Stretching zero-point energy of NCl₂

Consider the 2 bonds of NCl₂, leaving out all other motion: 1 and 2 are N–Cl (1.708 Å, a = 1.87 Å⁻¹). With Δrᵢ a bond's extension and aᵢ its Morse parameter, let xᵢ = aᵢΔrᵢ ∈ ℝ, pᵢ = −i∂/∂xᵢ and yᵢ = 1 − exp(−xᵢ). Wilson's kinetic matrix and B3LYP/def2-TZVPP force constants, rounded and without couplings under 0.4%, give symmetric matrices g and f. In cm⁻¹, H = p·gp + y·fy, with

p·gp = 5.9(p₁² + p₂²) − 3p₁p₂,
y·fy = 20100(y₁² + y₂²) + 10000y₁y₂.

Bound its lowest eigenvalue E. All claims are about this model, not about experiment.

Bounds, including any figure marked "at least" or "at most", are rounded outwards (lower ones down, upper ones up); within lower bounds, ε and d·η/2 are rounded up, and the bonds' energies down, while the full N is shrunk slightly. The percentages below come from the printed numbers.

Uncoupled, each bond would be a Morse oscillator with energy √(gᵢᵢfᵢᵢ) − gᵢᵢ/4, in all 2·342.894 = 685.788. Since |2gᵢⱼpᵢpⱼ| ≤ ε(gᵢᵢpᵢ² + gⱼⱼpⱼ²) for ε = |gᵢⱼ|/√(gᵢᵢgⱼⱼ), and likewise for f, paying for the cross terms leaves the shares (0.745, 0.745) of the gᵢᵢ and (0.751, 0.751) of the fᵢᵢ. So E ≥ 2·256.48 = 512.96, and with one quantum in bond 1 the next level is at least 1019.34.

Completing a square with any vector field F(x) gives p·gp ≥ div F − F·g⁻¹F. Take F = N(y − η) for a matrix N with diagonal d, so that div F = Σdᵢ(1 − yᵢ), and put η = f⁻¹d/2. What remains is a quadratic form, and

E ≥ tr N − d·η/2 whenever f − Nᵀg⁻¹N ⪰ 0.

For N = diag(332.3, 332.3) that matrix has the pivots 90.9, 7.44, and E ≥ 664.6 − 2.20. The choice N = √(gf) makes the matrix vanish. Its trace is half the sum of the harmonic frequencies 664.7, 668.6, which before their rounding is at least 666.600. It has d = (333.30, 333.30) and η = (0.00664, 0.00664), whose unrounded values give d·η/2 ≤ 2.213. A rounded version that passes the test exactly is N = [333.29, −0.98; −0.98, 333.29], which gives 664.36.

From above, take the product of exp(−bᵢ(1 − mᵢ)xᵢ + bᵢyᵢ), with b = (58.37, 58.37) and means ⟨y⟩ = m = (0.00686, 0.00686). Its energy is 342.02 (kinetic) + 341.99 (variances) + 2.36 (m·fm). Ritz's method multiplies it by polynomials in y. Each distance below is to the best opposite bound, 664.46938 or 664.47021, relative to the anharmonic correction 2.213.

method | bound | distance | time
N diagonal | ≥ 662.40 | 94% | 20 ms
N full (4 entries) | ≥ 664.387 | 3.8% | <1 ms
degree 0 (1 function) | ≤ 686.4 | 991% | 10 ms
degree 2 (6 functions) | ≤ 665.29 | 37% | 10 ms
degree 4 (15 functions) | ≤ 664.508 | 1.7% | 10 ms
degree 6 (28 functions) | ≤ 664.4718 | 0.11% | 10 ms
degree 8 (45 functions) | ≤ 664.47021 | 0.038% | 10 ms

Temple's inequality, with the variance 0.2898 at degree 8 and the next level's bound 1019.34, gives E ≥ 664.46938. That beats the full N. So 664.46938 ≤ E ≤ 664.47021 for NCl₂, and the uncoupled value is too high by at least 21.

Relative to the diagonal, bonds 1 and 2 are coupled by −0.254 in g and 0.249 in f, and their y's have correlation −0.250 in the Ritz state. Ignoring it costs at most 2.1 from below (N diagonal) and at most 22 from above (a product).

Gaps and ratios use the printed bounds unless stated. Intermediate decimals and uncertified values are each rounded from full precision. The final lower bound is from Temple's inequality. The rounded N that is printed proves less.